The hyperfine ground state of an organic radical with 19 nuclei

A spin 1/2, S₁, has H = Σ A S₁·I (model values, MHz) with 1 × ³¹P (I = 1/2, A = 24), 2 × ¹H (I = 1/2, A = 15), 3 × ¹H (I = 1/2, A = 4), 9 × ¹⁹F (I = 1/2, A = 1) and 4 × ¹⁹F (I = 1/2, A = −6). Bound the lowest energy E₀.

Bounds are rounded outwards (lower ones down, upper ones up), term by term in the sums for δ. Errors come from the printed bounds.

E₀ is at least the sum of the minima of H's parts, and for spins a ≤ b a dot product lies between −a(b+1) and ab. Nucleus by nucleus, E₀ ≥ −24×(1/2)×(1/2 + 1) − 2×15×(1/2)×(1/2 + 1) − 3×4×(1/2)×(1/2 + 1) − 9×1×(1/2)×(1/2 + 1) − 4×6×(1/2)×(1/2) = −62.25.

Call the groups' total spins S₂ to S₆. A star of bonds has no sign problem, so by Perron–Frobenius the ground state has each at its largest size, K = 1/2 for S₂, 2×1/2 = 1 for S₃, 3×1/2 = 3/2 for S₄, 9×1/2 = 9/2 for S₅ and 4×1/2 = 2 for S₆. Lieb–Mattis gives its total spin, S = |1/2 + 1 + 3/2 + 9/2 − 2 − 1/2| = 5. The collinear state gives E₀ ≤ −(1/2)×(24×1/2 + 15×1 + 4×3/2 + 1×9/2 + 6×2) = −24.75, and group by group E₀ ≥ −24×(1/2)×(1/2 + 1) − 15×(1/2)×(1 + 1) − 4×(1/2)×(3/2 + 1) − 1×(1/2)×(9/2 + 1) − 6×(1/2)×2 = −46.75.

Slice the couplings into nested layers, each with one coupling to a sum of spins S(…):
  9 S₁·S₂ ≥ −9×(1/2)×(1/2 + 1) = −6.75
  11 S₁·S(2,3) ≥ −11×(1/2)×(3/2 + 1) = −13.75
  3 S₁·S(2,3,4) ≥ −3×(1/2)×(3 + 1) = −6
  S₁·S(2,3,4,5) ≥ −1×(1/2)×(15/2 + 1) = −4.25
  −6 S₁·S₆ ≥ −6×(1/2)×2 = −6
So E₀ ≥ −36.75.

The negative couplings give at least −6, and the positive ones can be treated better. For spin 1/2 and A > 0 the ground state has every group up and the central spin down, mixed with single flip-flops. Its energy is −ΣAK/2 − δ, where the secular equation reads δ = Σ A²K/(2ΣAK + 2δ − A). Here 2ΣAK = 75 and A²K = 24²×1/2 = 288, 15²×1 = 225, 4²×3/2 = 24, 1²×9/2 = 4.5. The right side falls with δ, so upper and lower bounds alternate, starting from half the largest A:
  δ ≤ 12 gives δ ≥ 288/75 + 225/84 + 24/95 + 4.5/98 ≥ 3.84 + 2.678 + 0.252 + 0.045 = 6.815
  δ ≥ 6.815 gives δ ≤ 288/64.63 + 225/73.63 + 24/84.63 + 4.5/87.63 ≤ 4.457 + 3.056 + 0.284 + 0.052 = 7.849
  δ ≤ 7.849 gives δ ≥ 288/66.698 + 225/75.698 + 24/86.698 + 4.5/89.698 ≥ 4.3179 + 2.9723 + 0.2768 + 0.0501 = 7.6171
  δ ≥ 7.6171 gives δ ≤ 288/66.2342 + 225/75.2342 + 24/86.2342 + 4.5/89.2342 ≤ 4.3483 + 2.9907 + 0.2784 + 0.0505 = 7.6679
So E₀ ≥ −6 − (75/4 + 7.6679) = −32.4179.

From above, couple spins of sizes a and b to c (a ⊗ b → c), step by step. In a coupled state Sᵢ acts as gᵢS(X) (projection theorem), with g = 1 at first. Joining X to Y adds the energy G times the product S(X)·S(Y), where G = Σ A gᵢgⱼ over the bonds between them:
  Align S(1,6) to 5/2: g = 1/5 for spin 1/2 and 4/5 for spin 2, inner bonds −6×1 = −6.
  Align S(2,3) to 3/2: g = 1/3 for spin 1/2 and 2/3 for spin 1.
  Align S(4,5) to 6: g = 1/4 for spin 3/2 and 3/4 for spin 9/2.
  S(1,6) with S(2,3), 5/2 ⊗ 3/2 → 1: product (2 − 8.75 − 3.75)/2 = −5.25, G = 24×(1/5)×(1/3) + 15×(1/5)×(2/3) = 3.6, energy −18.9; g scales by (8.75 − 5.25)/2 = 7/4 and −3/4.
  S(1,2,3,6) with S(4,5), 1 ⊗ 6 → 5: product (30 − 2 − 42)/2 = −7, G = 4×(1/4)×(7/20) + 1×(7/20)×(3/4) = 0.6125, energy −4.2875.
So E₀ ≤ −6 − 18.9 − 4.2875 = −29.1875, with S = 5.

Diagonalizing 120 states certifies −31.515 ≤ E₀ ≤ −31.514 MHz. Measured from the upper end, and relative to the 6.764 that it gains below the collinear state, the errors are 454% for nuclei, 225% for groups, 77% for layers, 13% for δ and 34% for the coupled state. At total Sᶻ = 5, ⟨Sᶻ⟩ ≈ −0.305 for S₁, 0.339 for S₂, 0.759 for S₃, 1.331 for S₄, 4.412 for S₅ and −1.535 for S₆, which add up to it apart from rounding.